The hyperfine ground state of a quantum dot with 263 nuclei

A spin 1/2, S₁, has H = Σ A S₁·I (model values, MHz) with 1 × ⁷¹Ga (I = 3/2, A = 60), 12 × ²⁷Al (I = 5/2, A = 20), 50 × ⁷¹Ga (I = 3/2, A = 15), 100 × ⁷¹Ga (I = 3/2, A = 5) and 100 × ²⁷Al (I = 5/2, A = 1). Bound the lowest energy E₀.

Bounds are rounded outwards (lower ones down, upper ones up), term by term in the sums for δ and for the coupled state. Errors come from the printed bounds.

E₀ is at least the sum of the minima of H's parts, and for spins a ≤ b a dot product lies between −a(b+1) and ab. Nucleus by nucleus, E₀ ≥ −60×(1/2)×(3/2 + 1) − 12×20×(1/2)×(5/2 + 1) − 50×15×(1/2)×(3/2 + 1) − 100×5×(1/2)×(3/2 + 1) − 100×1×(1/2)×(5/2 + 1) = −2232.5.

Call the groups' total spins S₂ to S₆. A star of bonds has no sign problem, so by Perron–Frobenius the ground state has each at its largest size, K = 3/2 for S₂, 12×5/2 = 30 for S₃, 50×3/2 = 75 for S₄, 100×3/2 = 150 for S₅ and 100×5/2 = 250 for S₆. Lieb–Mattis gives its total spin, S = |3/2 + 30 + 75 + 150 + 250 − 1/2| = 506. The collinear state gives E₀ ≤ −(1/2)×(60×3/2 + 20×30 + 15×75 + 5×150 + 1×250) = −1407.5, and group by group E₀ ≥ −60×(1/2)×(3/2 + 1) − 20×(1/2)×(30 + 1) − 15×(1/2)×(75 + 1) − 5×(1/2)×(150 + 1) − 1×(1/2)×(250 + 1) = −1458.

Slice the couplings into nested layers, each with one coupling to a sum of spins S(…):
  40 S₁·S₂ ≥ −40×(1/2)×(3/2 + 1) = −50
  5 S₁·S(2,3) ≥ −5×(1/2)×(63/2 + 1) = −81.25
  10 S₁·S(2,3,4) ≥ −10×(1/2)×(213/2 + 1) = −537.5
  4 S₁·S(2,3,4,5) ≥ −4×(1/2)×(513/2 + 1) = −515
  S₁·S(2…6) ≥ −1×(1/2)×(1013/2 + 1) = −253.75
So E₀ ≥ −1437.5.

For spin 1/2 and A > 0 the ground state has every group up and the central spin down, mixed with single flip-flops. Its energy is −ΣAK/2 − δ, where the secular equation reads δ = Σ A²K/(2ΣAK + 2δ − A). Here 2ΣAK = 5630 and A²K = 60²×3/2 = 5400, 20²×30 = 12000, 15²×75 = 16875, 5²×150 = 3750, 1²×250 = 250. The right side falls with δ, so upper and lower bounds alternate, starting from half the largest A:
  δ ≤ 30 gives δ ≥ 5400/5630 + 12000/5670 + 16875/5675 + 3750/5685 + 250/5689 ≥ 0.959 + 2.116 + 2.973 + 0.659 + 0.043 = 6.75
  δ ≥ 6.75 gives δ ≤ 5400/5583.5 + 12000/5623.5 + 16875/5628.5 + 3750/5638.5 + 250/5642.5 ≤ 0.968 + 2.134 + 2.999 + 0.666 + 0.045 = 6.812
So E₀ ≥ −(5630/4 + 6.812) = −1414.312, and E₀ ≤ −1414.25.

From above, couple spins of sizes a and b to c (a ⊗ b → c), step by step. In a coupled state Sᵢ acts as gᵢS(X) (projection theorem), with g = 1 at first. Joining X to Y adds the energy G times the product S(X)·S(Y), where G = Σ A gᵢgⱼ over the bonds between them:
  Align S(2,3,4,5) to 513/2: g = 1/171 for spin 3/2, 20/171 for spin 30, 50/171 for spin 75 and 100/171 for spin 150.
  S₁ with S(2,3,4,5), 1/2 ⊗ 513/2 → 256: product (65792 − 0.75 − 66048.75)/2 = −128.75, G = 60×(1/171) + 20×(20/171) + 15×(50/171) + 5×(100/171) = 10, energy −1287.5; g scales by (0.75 − 128.75)/65792 = −1/514 and 515/514.
  S(1…5) with S₆, 256 ⊗ 250 → 506: product (256542 − 65792 − 62750)/2 = 64000, G = 1×(−1/514) = −1/514, energy < −124.5.
So E₀ ≤ −1287.5 − 124.5 = −1412.0, with S = 506.

Diagonalizing 6 states certifies −1414.3085 ≤ E₀ ≤ −1414.3084 MHz. Measured from the upper end, and relative to the 6.8084 that it gains below the collinear state, the errors are 12017% for nuclei, 642% for groups, 341% for layers, 0.053% for δ's lower bound on E₀ and 34% for the coupled state. At total Sᶻ = 506, ⟨Sᶻ⟩ ≈ −0.498 for S₁, 1.500 for S₂, 29.999 for S₃, 74.999 for S₄, 150.000 for S₅ and 250.000 for S₆.